Stark shift of trifluoroacetyl fluoride at 80 kV/cm

Treat trifluoroacetyl fluoride (SMILES O=C(F)C(F)(F)F) as a rigid rotor with principal axes a, b and c, ignoring nuclear spin. Its calculated dipole (B3LYP/def2-SVPD) is 0.39 D along the a axis and 0.57 D along the b axis. With no angular momentum about the field, a state is a function of the field's direction n = (x, y, z) in the frame (a, b, c). In GHz, with its rounded rotational constants, a coupling of 0.5034 per D·kV/cm and L = −i n×∇ on the unit sphere,

H = 3.83 L_x² + 2.48 L_y² + 2.05 L_z² − 15.7x − 23y.

Bound its lowest eigenvalue E, and how well 80 kV/cm orients the dipole. All claims are about this model, not about experiment.

Bounds, including derived ones and any figure marked "at least", are rounded outwards (lower ones down, upper ones up), and the field term's minimum is rounded down. Gaps and percentages come from the printed bounds.

The field term alone gives E ≥ −27.8477. To use the kinetic energy, take Barta's bound E ≥ min Hψ/ψ with ψ = exp(k·n). The linear part of this local energy is (4.53k_x − 15.7)x + (5.88k_y − 23)y, when k_z = 0, and the rest is −3.83(n×k)_x² − 2.48(n×k)_y² − 2.05(n×k)_z². Cancelling the linear part, with k ≈ (3.47, 3.91, 0), proves E ≥ −88.4, worse than before. The better choice k = (1.1, 1.46, 0) has

Hψ/ψ ≈ −10.717x − 14.415y − 4.37x² + 6.585xy − 2.481y² − 11.165z².

Add 11.17(x² + y² + z² − 1), which is zero, and complete the squares:

6.8(x + 0.4841y − 0.788)² + 7.096(y − 0.6502)² + 0.005172z² − 18.392.

Done in exact fractions, this gives E ≥ −18.40.

From above, k = (1.4, 1.8, 0) has |⟨n⟩| = coth 2|k| − 1/(2|k|) = 0.7809541, with |k| = 2.280351, and energy (0.7809541/2.280351)(2.265·1.4² + 2.94·1.8² − 15.7·1.4 − 23·1.8). Hence E ≤ −16.923.

For a convergent ladder, keep the spherical harmonics up to J, and within the rest replace the field term by its minimum, about −27.8477. That lowers H and leaves only shell J + 1 coupled; higher shells lie above 2.05(J + 2)(J + 3) − 27.8477. At J = 0 the coupled levels solve E = −15.7²/[3(−23.32 − E)] − 23²/[3(−21.97 − E)], the rest of shell 1 lies at −21.54, and the bound is the least of all these.

J | lower | Ritz (upper) | gap/|E| | time
0 | −31 | 0 | 182% | 6 ms
1 | −23.6 | −13.5 | 59% | 4 ms
2 | −17.8 | −16.5 | 7.6% | 6 ms
3 | −17.021 | −16.964 | 0.34% | 5 ms
4 | −16.9966 | −16.9949 | 0.010% | 5 ms
5 | −16.996045 | −16.996016 | 0.00017% | 7 ms
6 | −16.996038 | −16.996037 | 5.9×10⁻⁶% | 10 ms

So the exponentials miss E by 8.3% from below and 0.43% from above, and the ladder passes them at J = 2 and J = 3. Second-order perturbation theory, −(15.7²/4.53 + 23²/5.88)/3 = −48.1, is too low by at least 31. Harmonic libration about the field, with quanta 10.69 and 13.76, gives half their sum less 27.8477, or −15.62, too high by at least 1.3. Taken alone, the dipole along a gives [−8.4509, −8.4508] and the dipole along b gives [−12.944, −12.943]; their sum is too low by at least 4.3.

E is concave in the field, and its slope against the relative field is −√(15.7² + 23²)⟨cos⟩, for the angle between dipole and field. At 79.2 and 80.8 kV/cm it is at least −16.77919 and −17.21321, against at most −16.99603 midway. So (−16.77919 + 16.99603)/0.01 ≤ √(15.7² + 23²)⟨cos⟩ ≤ (−16.99603 + 17.21321)/0.01, and for trifluoroacetyl fluoride ⟨cos⟩ lies in [0.7786, 0.7799]. The last Ritz state has ⟨n⟩ = (0.471, 0.622, 0), uncertified, for a dipole along (0.564, 0.826, 0). The next eigenvalue of this H, 4.53 above E without a field, lies in [−5.866993, −5.866985] by the last row's matrices, which is 11.1290 to 11.1291 above it.

Gaps and ratios use the printed bounds unless stated. Intermediate decimals and uncertified values are each rounded from full precision. The comparisons with E use the table's best bounds, which are tighter than the worked exponentials'.